Three-index inequalities that P, Q and G leave violated

Example 1: the radical CH₃O₃ (SMILES O[C](O)O), in STO-3G

The radical CH₃O₃ (SMILES O[C](O)O, with its heavy atoms numbered from the left). Its nuclei are fixed at these points, in Å:
O1 0.192 −1.318 −0.045
C 0 0 0.302
O3 −1.237 0.493 −0.045
O4 1.046 0.825 −0.045
H5 −0.667 −1.711 −0.24
H6 −1.148 1.433 −0.24
H7 1.815 0.278 −0.24
We keep 25 electrons in 19 localized ROHF/STO-3G orbitals of the doublet, and freeze 8 core electrons. Filled in Hartree–Fock: 1 = sp(O1), 2 = p(O1), 3 = σ(O1–C), 4 = σ(O1–H5), 5 = σ(C–O3), 6 = σ(C–O4), 7 = sp(O3), 8 = p(O3), 9 = σ(O3–H6), 10 = sp(O4), 11 = p(O4), 12 = σ(O4–H7). Half filled: 13 = sp(C). Empty: 14 = σ*(O1–C), 15 = σ*(O1–H5), 16 = σ*(C–O3), 17 = σ*(C–O4), 18 = σ*(O3–H6), 19 = σ*(O4–H7).

H is the Hamiltonian in these orbitals, defined by its integrals rounded to doubles, and E₀ is its lowest doublet energy, in this finite basis and not the continuum. Energies are in millihartree, measured from the Hartree–Fock energy, rounded to −260.61139 hartree. Hartree–Fock means the solution that our iterations reach, which need not be the lowest. Bounds are proved, rounding errors included, and other numbers are only computed. The bounds are rounded outwards, and the windows between them come from the printed numbers. A solve can stop short of its optimum, usually by under 0.1 millihartree, so two solves of the same program can differ slightly.

A lower bound L comes from a semidefinite program that writes H − L as a sum of squares, plus terms that vanish at this electron number and spin. The P, Q and G conditions supply the squares O†O in which O is a sum of terms a_p a_q (P), of terms a†_p a†_q (Q), or of terms a†_p a_q and a constant (G). The T2′ condition supplies (C + u)†(C + u) + (C + v)(C + v)†, whose three-body parts cancel. Here C is a sum of cubic terms a†_p a_q a_r, and u and v are sums of single annihilators. The T1 condition supplies C†C + CC† with C a sum of terms a_p a_q a_r. We take the state with S_z = S, and call cubic terms doublet or quartet as they change S_z by ½ or 3/2. The quartet part of T2′ has no u or v, so it is plain T2. The dual program minimizes the energy over one- and two-electron density matrices that give the vanishing terms a zero mean and no allowed square a negative one. No real state need have these relaxed density matrices. A square's mean is a quadratic form in its coefficients, so each condition says that this form's matrix has no negative eigenvalue. To write it, we normal-order the terms with respect to Hartree–Fock, and count distinct products of spin-orbital operators as orthonormal.

An upper bound comes from a trial state, for which we try two or more choices of orbitals and starting point, suggested by a rough solve with the whole T2′ doublet, and keep the most promising. Apart from the bound, we compute the state's second-order perturbation correction, from a random sample of its terms if there are too many to sum.

A selected-CI trial state of about 500,000 determinants in localized orbitals gives E₀ ≤ −187.0, and second-order perturbation theory would lower its energy by 0.47. P, Q and G give E₀ ≥ −238.9, so the window between the bounds is 51.9 wide.

We show by hand that no state has the relaxed density matrices of P, Q and G. Any C that is cubic in creators and annihilators has {C†, C} = C†C + CC† ≥ 0, and this anticommutator is at most a two-electron operator. To find short C that violate it, we take the terms that weigh most in the lowest eigenvectors of the T1 and T2 matrices, up to 900 for each spin and symmetry, and run a beam search over sums of up to four of them. Here are a few, picked for both violation and variety, with their coefficients rounded to integers. Spin orbitals are written as an orbital's number and a spin, n is a†a, and means are in thousandths. Everything is real, so ⟨{B†, A}⟩ = ⟨{A†, B}⟩.

Inequality 1 is of type T2, on 10 = sp(O4), 12 = σ(O4–H7), 17 = σ*(C–O4) and 19 = σ*(O4–H7).
Let A = a†17↑ a19↓ a12↓ and B = a†17↑ a19↓ a10↓.
{A†, A} = n17↑ − n12↓ n17↑ − n17↑ n19↓ + n12↓ n19↓
{B†, B} = n17↑ − n10↓ n17↑ − n17↑ n19↓ + n10↓ n19↓
{A†, B} = −n17↑ a†12↓ a10↓ + n19↓ a†12↓ a10↓
operator | trial state | relaxed
n17↑ | 17.30 | 22.93
n12↓ n17↑ | 16.08 | 17.92
n17↑ n19↓ | 1.44 | 9.20
n12↓ n19↓ | 2.50 | 4.30
n17↑ a†12↓ a10↓ | 0.05 | 0.95
n19↓ a†12↓ a10↓ | 2.80 | 3.62
n10↓ n17↑ | 16.01 | 19.60
n10↓ n19↓ | 11.78 | 14.16
At the relaxed density matrices:
⟨{A†, A}⟩ = 22.93 − 17.92 − 9.20 + 4.30 = 0.11
⟨{B†, B}⟩ = 22.93 − 19.60 − 9.20 + 14.16 = 8.29
⟨{A†, B}⟩ = −0.95 + 3.62 = 2.67
Take C = 3A − B. Then ⟨{C†, C}⟩ = 9·0.11 + 8.29 − 6·2.67 = −6.74.
That is negative, where the trial state gives 15.65. Imposing T2′ on these triples of orbitals, with every choice of spins and any u and v, raises the lower bound by 0.02.

Inequality 2 is of type T2, on 7 = sp(O3), 9 = σ(O3–H6), 16 = σ*(C–O3) and 18 = σ*(O3–H6).
Let A = a†16↑ a18↓ a9↓ and B = a†16↑ a18↓ a7↓.
{A†, A} = n16↑ − n9↓ n16↑ − n16↑ n18↓ + n9↓ n18↓
{B†, B} = n16↑ − n7↓ n16↑ − n16↑ n18↓ + n7↓ n18↓
{A†, B} = −n16↑ a†9↓ a7↓ + n18↓ a†9↓ a7↓
operator | trial state | relaxed
n16↑ | 17.28 | 22.90
n9↓ n16↑ | 16.05 | 17.89
n16↑ n18↓ | 1.44 | 9.20
n9↓ n18↓ | 2.50 | 4.31
n16↑ a†9↓ a7↓ | 0.05 | 0.95
n18↓ a†9↓ a7↓ | 2.80 | 3.63
n7↓ n16↑ | 15.99 | 19.57
n7↓ n18↓ | 11.80 | 14.18
At the relaxed density matrices:
⟨{A†, A}⟩ = 22.90 − 17.89 − 9.20 + 4.31 = 0.12
⟨{B†, B}⟩ = 22.90 − 19.57 − 9.20 + 14.18 = 8.31
⟨{A†, B}⟩ = −0.95 + 3.63 = 2.68
Take C = 3A − B. Then ⟨{C†, C}⟩ = 9·0.12 + 8.31 − 6·2.68 = −6.69.
That is negative, where the trial state gives 15.76. Imposing T2′ on these triples of orbitals, with every choice of spins and any u and v, raises the lower bound by 0.02.

Inequality 3 is of type T1, on 2 = p(O1), 3 = σ(O1–C), 13 = sp(C), 14 = σ*(O1–C) and 17 = σ*(C–O4).
Let A = a14↓ a13↓ a13↑, B = a17↓ a13↓ a13↑ and D = a3↓ a2↓ a13↑.
{A†, A} = 1 − n13↑ − n13↓ − n14↓ + n13↑ n13↓ + n13↑ n14↓ + n13↓ n14↓
{B†, B} = 1 − n13↑ − n13↓ − n17↓ + n13↑ n13↓ + n13↑ n17↓ + n13↓ n17↓
{D†, D} = 1 − n13↑ − n2↓ − n3↓ + n2↓ n13↑ + n3↓ n13↑ + n2↓ n3↓
{A†, B} = −a†14↓ a17↓ + n13↑ a†14↓ a17↓ + n13↓ a†14↓ a17↓
{A†, D} = a†13↓ a†14↓ a3↓ a2↓
{B†, D} = a†13↓ a†17↓ a3↓ a2↓
operator | trial state | relaxed
n13↑ | 993.09 | 978.70
n13↓ | 26.85 | 51.09
n14↓ | 14.48 | 18.93
n13↑ n13↓ | 24.15 | 34.93
n13↑ n14↓ | 13.60 | 9.15
n13↓ n14↓ | 2.21 | 6.55
a†14↓ a17↓ | −1.51 | −0.62
n13↑ a†14↓ a17↓ | −1.29 | −0.59
n13↓ a†14↓ a17↓ | −0.28 | −1.72
a†13↓ a†14↓ a3↓ a2↓ | 34.35 | 40.74
n17↓ | 14.49 | 18.94
n13↑ n17↓ | 13.61 | 9.16
n13↓ n17↓ | 2.21 | 6.56
a†13↓ a†17↓ a3↓ a2↓ | −2.86 | −3.84
n2↓ | 990.69 | 982.65
n3↓ | 987.89 | 984.09
n2↓ n13↑ | 984.55 | 968.44
n3↓ n13↑ | 981.84 | 970.52
n2↓ n3↓ | 980.11 | 969.46
At the relaxed density matrices:
⟨{A†, A}⟩ = 1000 − 978.70 − 51.09 − 18.93 + 34.93 + 9.15 + 6.55 = 1.91
⟨{B†, B}⟩ = 1000 − 978.70 − 51.09 − 18.94 + 34.93 + 9.16 + 6.56 = 1.92
⟨{D†, D}⟩ = 1000 − 978.70 − 982.65 − 984.09 + 968.44 + 970.52 + 969.46 = 962.98
⟨{A†, B}⟩ = 0.62 − 0.59 − 1.72 = −1.69
⟨{A†, D}⟩ = 40.74
⟨{B†, D}⟩ = −3.84
Take C = 20A + 12B − D. Then ⟨{C†, C}⟩ = 400·1.91 + 144·1.92 + 962.98 − 480·1.69 − 40·40.74 + 24·3.84 = −345.18.
That is negative, where the trial state gives 2654.43. Imposing T1 on these triples of orbitals, with every choice of spins, raises the lower bound by less than 0.01.

Inequality 4 is of type T1, on 5 = σ(C–O3), 8 = p(O3), 13 = sp(C), 14 = σ*(O1–C) and 16 = σ*(C–O3).
Let A = a16↓ a13↓ a13↑, B = a14↓ a13↓ a13↑ and D = a8↓ a5↓ a13↑.
{A†, A} = 1 − n13↑ − n13↓ − n16↓ + n13↑ n13↓ + n13↑ n16↓ + n13↓ n16↓
{B†, B} = 1 − n13↑ − n13↓ − n14↓ + n13↑ n13↓ + n13↑ n14↓ + n13↓ n14↓
{D†, D} = 1 − n13↑ − n5↓ − n8↓ + n5↓ n13↑ + n8↓ n13↑ + n5↓ n8↓
{A†, B} = −a†16↓ a14↓ + n13↑ a†16↓ a14↓ + n13↓ a†16↓ a14↓
{A†, D} = a†13↓ a†16↓ a8↓ a5↓
{B†, D} = a†13↓ a†14↓ a8↓ a5↓
operator | trial state | relaxed
n13↑ | 993.09 | 978.70
n13↓ | 26.85 | 51.09
n16↓ | 14.47 | 18.92
n13↑ n13↓ | 24.15 | 34.93
n13↑ n16↓ | 13.59 | 9.15
n13↓ n16↓ | 2.21 | 6.55
a†16↓ a14↓ | −1.51 | −0.62
n13↑ a†16↓ a14↓ | −1.29 | −0.59
n13↓ a†16↓ a14↓ | −0.28 | −1.72
a†13↓ a†16↓ a8↓ a5↓ | 34.35 | 40.73
n14↓ | 14.48 | 18.93
n13↑ n14↓ | 13.60 | 9.15
n13↓ n14↓ | 2.21 | 6.55
a†13↓ a†14↓ a8↓ a5↓ | −2.86 | −3.84
n5↓ | 987.90 | 984.11
n8↓ | 990.69 | 982.65
n5↓ n13↑ | 981.85 | 970.53
n8↓ n13↑ | 984.55 | 968.44
n5↓ n8↓ | 980.13 | 969.48
At the relaxed density matrices:
⟨{A†, A}⟩ = 1000 − 978.70 − 51.09 − 18.92 + 34.93 + 9.15 + 6.55 = 1.92
⟨{B†, B}⟩ = 1000 − 978.70 − 51.09 − 18.93 + 34.93 + 9.15 + 6.55 = 1.91
⟨{D†, D}⟩ = 1000 − 978.70 − 984.11 − 982.65 + 970.53 + 968.44 + 969.48 = 962.99
⟨{A†, B}⟩ = 0.62 − 0.59 − 1.72 = −1.69
⟨{A†, D}⟩ = 40.73
⟨{B†, D}⟩ = −3.84
Take C = 20A + 12B − D. Then ⟨{C†, C}⟩ = 400·1.92 + 144·1.91 + 962.99 − 480·1.69 − 40·40.73 + 24·3.84 = −342.21.
That is negative, where the trial state gives 2654.45. Imposing T1 on these triples of orbitals, with every choice of spins, raises the lower bound by less than 0.01.

Inequality 5 is of type T1, on 3 = σ(O1–C), 6 = σ(C–O4), 13 = sp(C), 14 = σ*(O1–C), 16 = σ*(C–O3) and 17 = σ*(C–O4).
Let A = a17↑ a14↑ a6↑, B = a17↑ a14↑ a3↑ and D = a17↑ a16↑ a13↑.
{A†, A} = 1 − n6↑ − n14↑ − n17↑ + n6↑ n14↑ + n6↑ n17↑ + n14↑ n17↑
{B†, B} = 1 − n3↑ − n14↑ − n17↑ + n3↑ n14↑ + n3↑ n17↑ + n14↑ n17↑
{D†, D} = 1 − n13↑ − n16↑ − n17↑ + n13↑ n16↑ + n13↑ n17↑ + n16↑ n17↑
{A†, B} = −a†6↑ a3↑ + n14↑ a†6↑ a3↑ + n17↑ a†6↑ a3↑
{A†, D} = a†6↑ a†14↑ a16↑ a13↑
{B†, D} = a†3↑ a†14↑ a16↑ a13↑
operator | trial state | relaxed
n6↑ | 988.41 | 984.92
n14↑ | 17.29 | 22.92
n17↑ | 17.30 | 22.93
n6↑ n14↑ | 16.49 | 17.14
n6↑ n17↑ | 7.04 | 8.21
n14↑ n17↑ | 0.72 | 7.16
a†6↑ a3↑ | 2.14 | 2.29
n14↑ a†6↑ a3↑ | 1.18 | 2.00
n17↑ a†6↑ a3↑ | 1.09 | 2.16
a†6↑ a†14↑ a16↑ a13↑ | −0.29 | −2.01
n3↑ | 988.41 | 984.92
n3↑ n14↑ | 7.03 | 8.20
n3↑ n17↑ | 16.58 | 17.41
a†3↑ a†14↑ a16↑ a13↑ | −0.27 | −0.38
n13↑ | 993.09 | 978.70
n16↑ | 17.28 | 22.90
n13↑ n16↑ | 15.17 | 12.51
n13↑ n17↑ | 15.20 | 12.53
n16↑ n17↑ | 0.72 | 7.16
At the relaxed density matrices:
⟨{A†, A}⟩ = 1000 − 984.92 − 22.92 − 22.93 + 17.14 + 8.21 + 7.16 = 1.74
⟨{B†, B}⟩ = 1000 − 984.92 − 22.92 − 22.93 + 8.20 + 17.41 + 7.16 = 2.00
⟨{D†, D}⟩ = 1000 − 978.70 − 22.90 − 22.93 + 12.51 + 12.53 + 7.16 = 7.67
⟨{A†, B}⟩ = −2.29 + 2.00 + 2.16 = 1.87
⟨{A†, D}⟩ = −2.01
⟨{B†, D}⟩ = −0.38
Take C = 4A − 3B + D. Then ⟨{C†, C}⟩ = 16·1.74 + 9·2.00 + 7.67 − 24·1.87 − 8·2.01 + 6·0.38 = −5.17.
That is negative, where the trial state gives 31.57. Imposing T1 on these triples of orbitals, with every choice of spins, raises the lower bound by less than 0.01.

Now we try longer operators. For each condition below we find the lowest eigenvector of its whole matrix at the relaxed density matrices of P, Q and G. We rank its cubic terms by their squared coefficient times their diagonal element's height above that eigenvalue. We take the highest, with every choice of spins on the same orbitals, and impose the condition on those alone, with any u and v for T2′. The eigenvalues are those of that smaller matrix, in thousandths. A negative eigenvalue is a violation, and any above −0.05 is shown as 0.

T1 quartet:
cubic terms | lowest eigenvalue | fifth | E₀ ≥ | gain
20 | −0.9 | 0 | −238.9 | 0.0
60 | −4.1 | 0 | −238.7 | 0.2
200 | −6.2 | −0.8 | −238.5 | 0.4
600 | −6.8 | −2.5 | −238.2 | 0.7
1938 (all) | −6.9 | −4.7 | −236.7 | 2.2

T2 quartet:
cubic terms | lowest eigenvalue | fifth | E₀ ≥ | gain
20 | 0 | 0 | −238.9 | 0.0
60 | −5.2 | 0 | −238.7 | 0.2
200 | −7.8 | −1.3 | −238.4 | 0.5
600 | −9.9 | −3.6 | −237.7 | 1.2
2000 | −11.2 | −6.4 | −235.1 | 3.8
6498 (all) | −11.6 | −10.0 | −219.8 | 19.1

T2′ doublet:
cubic terms | lowest eigenvalue | fifth | E₀ ≥ | gain
44 | 0 | 0 | −238.9 | 0.0
144 | −4.5 | 0 | −238.7 | 0.2
442 | −15.4 | −3.2 | −236.2 | 2.7
1162 | −22.9 | −8.2 | −230.9 | 8.0
3872 | −29.2 | −16.9 | −218.4 | 20.5
10342 | −32.5 | −28.5 | −198.7 | 40.2
20216 (all) | −33.2 | −31.9 | −189.4 | 49.5

Example 2: HOCH₂···H···SiH₃ with H1 1.14 Å from C and 2.16 Å from Si (doublet), in the valence orbitals of 6-31G

The definitions and methods carry over from above, with every symbol now referring to this example.

The reacting complex HOCH₂···H···SiH₃, with H1 1.14 Å from C and 2.16 Å from Si, in a straight line. Its nuclei are fixed at these points, in Å:
H1 0.019 0.383 −0.329
C 0.03 0.584 −1.451
O −0.115 −0.601 −2.193
H4 −0.82 1.215 −1.705
H5 0.954 1.114 −1.709
H6 0.622 −1.188 −1.996
Si −0.001 0.002 1.797
H8 0.152 1.263 2.519
H9 −1.27 −0.62 2.168
H10 1.099 −0.894 2.142
We keep 21 electrons in 19 localized ROHF/6-31G valence orbitals of the doublet, freeze 14 core electrons and leave out everything beyond the span of the intrinsic atomic orbitals (built on a minimal ANO-RCC basis). Filled in Hartree–Fock: 1 = σ(H1–C), 2 = σ(C–O), 3 = σ(C–H4), 4 = σ(C–H5), 5 = sp(O), 6 = p(O), 7 = σ(O–H6), 8 = σ(Si–H8), 9 = σ(Si–H9), 10 = σ(Si–H10). Half filled: 11 = sp(Si). Empty: 12 = σ*(H1–C), 13 = σ*(C–O), 14 = σ*(C–H4), 15 = σ*(C–H5), 16 = σ*(O–H6), 17 = σ*(Si–H8), 18 = σ*(Si–H9), 19 = σ*(Si–H10).

Energies are in millihartree, measured from the Hartree–Fock energy, rounded to −405.53113 hartree.

A selected-CI trial state of about 500,000 determinants in localized orbitals gives E₀ ≤ −164.4, and second-order perturbation theory would lower its energy by 0.12. P, Q and G give E₀ ≥ −211.6, so the window between the bounds is 47.2 wide.

Inequality 1 is of type T1, on 1 = σ(H1–C), 11 = sp(Si) and 12 = σ*(H1–C).
Let C = a12↓ a11↓ a1↓.
{C†, C} = 1 − n1↓ − n11↓ − n12↓ + n1↓ n11↓ + n1↓ n12↓ + n11↓ n12↓
operator | trial state | relaxed
n1↓ | 986.8 | 982.0
n11↓ | 9.4 | 25.9
n12↓ | 11.2 | 14.7
n1↓ n11↓ | 6.4 | 15.3
n1↓ n12↓ | 1.9 | 0.9
n11↓ n12↓ | 0.2 | 4.1
At the relaxed density matrices:
⟨{C†, C}⟩ = 1000 − 982.0 − 25.9 − 14.7 + 15.3 + 0.9 + 4.1 = −2.3
That is negative, where the trial state gives 1.1. Imposing T1 on this triple of orbitals, with every choice of spins, raises the lower bound by 0.05.

Inequality 2 is of type T2, on 10 = σ(Si–H10), 16 = σ*(O–H6) and 19 = σ*(Si–H10).
Let A = a†19↑ a16↓ a10↓ and B = a†10↑ a19↓ a16↓.
{A†, A} = n19↑ − n10↓ n19↑ − n16↓ n19↑ + n10↓ n16↓
{B†, B} = n10↑ − n10↑ n16↓ − n10↑ n19↓ + n16↓ n19↓
{A†, B} = a†10↑ a†10↓ a19↓ a19↑
operator | trial state | relaxed
n19↑ | 13.72 | 18.20
n10↓ n19↑ | 1.59 | 1.39
n16↓ n19↑ | 0.17 | 10.90
n10↓ n16↓ | 12.15 | 3.33
a†10↑ a†10↓ a19↓ a19↑ | −96.27 | −107.00
n10↑ | 987.78 | 984.46
n10↑ n16↓ | 12.17 | 4.59
n10↑ n19↓ | 1.87 | 1.52
n16↓ n19↓ | 0.14 | 9.65
At the relaxed density matrices:
⟨{A†, A}⟩ = 18.20 − 1.39 − 10.90 + 3.33 = 9.24
⟨{B†, B}⟩ = 984.46 − 4.59 − 1.52 + 9.65 = 988.00
⟨{A†, B}⟩ = −107.00
Take C = 8A + B. Then ⟨{C†, C}⟩ = 64·9.24 + 988.00 − 16·107.00 = −132.64.
That is negative, where the trial state gives 976.60. Imposing T2′ on these triples of orbitals, with every choice of spins and any u and v, raises the lower bound by less than 0.01.

Inequality 3 is of type T1, on 8 = σ(Si–H8), 10 = σ(Si–H10), 11 = sp(Si), 17 = σ*(Si–H8) and 18 = σ*(Si–H9).
Let A = a18↓ a8↓ a17↑ and B = a10↓ a8↓ a11↑.
{A†, A} = 1 − n17↑ − n8↓ − n18↓ + n8↓ n17↑ + n17↑ n18↓ + n8↓ n18↓
{B†, B} = 1 − n11↑ − n8↓ − n10↓ + n8↓ n11↑ + n10↓ n11↑ + n8↓ n10↓
{A†, B} = a†17↑ a†18↓ a10↓ a11↑
operator | trial state | relaxed
n17↑ | 13.81 | 18.40
n8↓ | 986.38 | 982.74
n18↓ | 12.01 | 15.43
n8↓ n17↑ | 1.60 | 1.56
n17↑ n18↓ | 0.53 | 7.69
n8↓ n18↓ | 11.20 | 7.54
a†17↑ a†18↓ a10↓ a11↑ | 7.91 | 40.59
n11↑ | 992.96 | 985.70
n10↓ | 986.46 | 982.77
n8↓ n11↑ | 980.82 | 977.79
n10↓ n11↑ | 980.90 | 977.84
n8↓ n10↓ | 973.10 | 974.00
At the relaxed density matrices:
⟨{A†, A}⟩ = 1000 − 18.40 − 982.74 − 15.43 + 1.56 + 7.69 + 7.54 = 0.22
⟨{B†, B}⟩ = 1000 − 985.70 − 982.74 − 982.77 + 977.79 + 977.84 + 974.00 = 978.42
⟨{A†, B}⟩ = 40.59
Take C = 20A − B. Then ⟨{C†, C}⟩ = 400·0.22 + 978.42 − 40·40.59 = −557.18.
That is negative, where the trial state gives 1104.62. Imposing T1 on these triples of orbitals, with every choice of spins, raises the lower bound by 0.05.

Inequality 4 is of type T2, on 8 = σ(Si–H8), 9 = σ(Si–H9), 10 = σ(Si–H10) and 17 = σ*(Si–H8).
Let A = a†10↑ a17↑ a8↓ and B = a†9↑ a17↑ a8↓.
{A†, A} = n10↑ − n10↑ n17↑ − n8↓ n10↑ + n8↓ n17↑
{B†, B} = n9↑ − n9↑ n17↑ − n8↓ n9↑ + n8↓ n17↑
{A†, B} = a†9↑ a10↑ − n17↑ a†9↑ a10↑ − n8↓ a†9↑ a10↑
operator | trial state | relaxed
n10↑ | 987.78 | 984.46
n10↑ n17↑ | 13.05 | 11.18
n8↓ n10↑ | 974.81 | 974.39
n8↓ n17↑ | 1.60 | 1.56
a†9↑ a10↑ | 2.42 | 1.37
n17↑ a†9↑ a10↑ | −0.20 | −2.15
n8↓ a†9↑ a10↑ | 2.37 | 2.11
n9↑ | 987.62 | 984.35
n9↑ n17↑ | 13.05 | 11.17
n8↓ n9↑ | 974.65 | 974.28
At the relaxed density matrices:
⟨{A†, A}⟩ = 984.46 − 11.18 − 974.39 + 1.56 = 0.45
⟨{B†, B}⟩ = 984.35 − 11.17 − 974.28 + 1.56 = 0.46
⟨{A†, B}⟩ = 1.37 + 2.15 − 2.11 = 1.41
Take C = A − B. Then ⟨{C†, C}⟩ = 0.45 + 0.46 − 2·1.41 = −1.91.
That is negative, where the trial state gives 2.54. Imposing T2′ on these triples of orbitals, with every choice of spins and any u and v, raises the lower bound by less than 0.01.

Inequality 5 is of type T1, on 8 = σ(Si–H8), 9 = σ(Si–H9), 11 = sp(Si), 17 = σ*(Si–H8), 18 = σ*(Si–H9) and 19 = σ*(Si–H10).
Let A = a19↓ a8↓ a17↑, B = a19↓ a9↓ a18↑ and D = a9↓ a8↓ a11↑.
{A†, A} = 1 − n17↑ − n8↓ − n19↓ + n8↓ n17↑ + n17↑ n19↓ + n8↓ n19↓
{B†, B} = 1 − n18↑ − n9↓ − n19↓ + n9↓ n18↑ + n18↑ n19↓ + n9↓ n19↓
{D†, D} = 1 − n11↑ − n8↓ − n9↓ + n8↓ n11↑ + n9↓ n11↑ + n8↓ n9↓
{A†, B} = a†17↑ a†8↓ a9↓ a18↑
{A†, D} = a†17↑ a†19↓ a9↓ a11↑
{B†, D} = −a†18↑ a†19↓ a8↓ a11↑
operator | trial state | relaxed
n17↑ | 13.81 | 18.40
n8↓ | 986.38 | 982.74
n19↓ | 11.84 | 15.31
n8↓ n17↑ | 1.60 | 1.56
n17↑ n19↓ | 0.52 | 7.64
n8↓ n19↓ | 11.04 | 7.45
a†17↑ a†8↓ a9↓ a18↑ | −0.11 | 0.03
a†17↑ a†19↓ a9↓ a11↑ | 7.89 | 40.31
n18↑ | 13.87 | 18.28
n9↓ | 986.29 | 982.65
n9↓ n18↑ | 1.58 | 1.35
n18↑ n19↓ | 0.53 | 7.64
n9↓ n19↓ | 11.03 | 7.48
a†18↑ a†19↓ a8↓ a11↑ | 7.86 | 40.14
n11↑ | 992.96 | 985.70
n8↓ n11↑ | 980.82 | 977.79
n9↓ n11↑ | 980.74 | 977.71
n8↓ n9↓ | 972.94 | 973.83
At the relaxed density matrices:
⟨{A†, A}⟩ = 1000 − 18.40 − 982.74 − 15.31 + 1.56 + 7.64 + 7.45 = 0.20
⟨{B†, B}⟩ = 1000 − 18.28 − 982.65 − 15.31 + 1.35 + 7.64 + 7.48 = 0.23
⟨{D†, D}⟩ = 1000 − 985.70 − 982.74 − 982.65 + 977.79 + 977.71 + 973.83 = 978.24
⟨{A†, B}⟩ = 0.03
⟨{A†, D}⟩ = 40.31
⟨{B†, D}⟩ = −40.14
Take C = 10A − 10B − D. Then ⟨{C†, C}⟩ = 100·0.20 + 100·0.23 + 978.24 − 200·0.03 − 20·40.31 − 20·40.14 = −593.76.
That is negative, where the trial state gives 902.87. Imposing T1 on these triples of orbitals, with every choice of spins, raises the lower bound by 0.23.

Inequality 6 is of type T2, on 8 = σ(Si–H8), 9 = σ(Si–H9), 10 = σ(Si–H10), 11 = sp(Si), 17 = σ*(Si–H8), 18 = σ*(Si–H9) and 19 = σ*(Si–H10).
Let A = a†9↑ a11↑ a18↓, B = a†10↓ a17↓ a9↓, D = a†8↓ a19↓ a9↓ and F = a†18↑ a11↑ a9↓.
{A†, A} = n9↑ − n9↑ n11↑ − n9↑ n18↓ + n11↑ n18↓
{B†, B} = n10↓ − n9↓ n10↓ + n9↓ n17↓ − n10↓ n17↓
{D†, D} = n8↓ − n8↓ n9↓ − n8↓ n19↓ + n9↓ n19↓
{F†, F} = n18↑ − n11↑ n18↑ + n9↓ n11↑ − n9↓ n18↑
{A†, B} = 0
{A†, D} = 0
{A†, F} = −a†18↑ a†18↓ a9↓ a9↑
{B†, D} = −a†8↓ a†17↓ a19↓ a10↓
{B†, F} = a†18↑ a†17↓ a10↓ a11↑
{D†, F} = a†18↑ a†19↓ a8↓ a11↑
operator | trial state | relaxed
n9↑ | 987.62 | 984.35
n9↑ n11↑ | 980.73 | 978.20
n9↑ n18↓ | 1.85 | 1.49
n11↑ n18↓ | 11.02 | 6.83
a†18↑ a†18↓ a9↓ a9↑ | −97.22 | −107.86
n10↓ | 986.46 | 982.77
n9↓ n10↓ | 973.02 | 973.92
n9↓ n17↓ | 11.12 | 7.59
n10↓ n17↓ | 11.12 | 7.58
a†8↓ a†17↓ a19↓ a10↓ | −0.02 | −0.27
a†18↑ a†17↓ a10↓ a11↑ | 7.89 | 40.51
n8↓ | 986.38 | 982.74
n8↓ n9↓ | 972.94 | 973.83
n8↓ n19↓ | 11.04 | 7.45
n9↓ n19↓ | 11.03 | 7.48
a†18↑ a†19↓ a8↓ a11↑ | 7.86 | 40.14
n18↑ | 13.87 | 18.28
n11↑ n18↑ | 12.21 | 8.57
n9↓ n11↑ | 980.74 | 977.71
n9↓ n18↑ | 1.58 | 1.35
At the relaxed density matrices:
⟨{A†, A}⟩ = 984.35 − 978.20 − 1.49 + 6.83 = 11.49
⟨{B†, B}⟩ = 982.77 − 973.92 + 7.59 − 7.58 = 8.86
⟨{D†, D}⟩ = 982.74 − 973.83 − 7.45 + 7.48 = 8.94
⟨{F†, F}⟩ = 18.28 − 8.57 + 977.71 − 1.35 = 986.07
⟨{A†, F}⟩ = 107.86
⟨{B†, D}⟩ = 0.27
⟨{B†, F}⟩ = 40.51
⟨{D†, F}⟩ = 40.14
Take C = 6A + 3B + 3D − F. Then ⟨{C†, C}⟩ = 36·11.49 + 9·8.86 + 9·8.94 + 986.07 − 12·107.86 + 18·0.27 − 6·40.51 − 6·40.14 = −213.45.
That is negative, where the trial state gives 540.03. Imposing T2′ on these triples of orbitals, with every choice of spins and any u and v, raises the lower bound by 0.06.

Now we try longer operators.

T1 quartet:
cubic terms | lowest eigenvalue | fifth | E₀ ≥ | gain
20 | −2.5 | 0 | −211.5 | 0.1
60 | −3.8 | −1.0 | −211.5 | 0.1
200 | −4.7 | −1.6 | −211.4 | 0.2
600 | −5.4 | −2.8 | −210.9 | 0.7
1938 (all) | −5.7 | −4.9 | −208.3 | 3.3

T2 quartet:
cubic terms | lowest eigenvalue | fifth | E₀ ≥ | gain
20 | −2.6 | 0 | −211.5 | 0.1
60 | −10.1 | −2.3 | −210.6 | 1.0
200 | −11.6 | −7.3 | −208.9 | 2.7
600 | −12.2 | −9.0 | −207.6 | 4.0
2000 | −12.6 | −11.0 | −205.4 | 6.2
6498 (all) | −12.7 | −12.1 | −192.3 | 19.3

T2′ doublet:
cubic terms | lowest eigenvalue | fifth | E₀ ≥ | gain
30 | −4.8 | 0 | −210.9 | 0.7
112 | −22.3 | −1.9 | −209.7 | 1.9
424 | −28.8 | −11.7 | −204.4 | 7.2
1300 | −32.8 | −18.4 | −198.4 | 13.2
4234 | −35.9 | −23.2 | −189.5 | 22.1
11164 | −37.7 | −29.1 | −174.9 | 36.7
20216 (all) | −38.1 | −35.1 | −165.4 | 46.2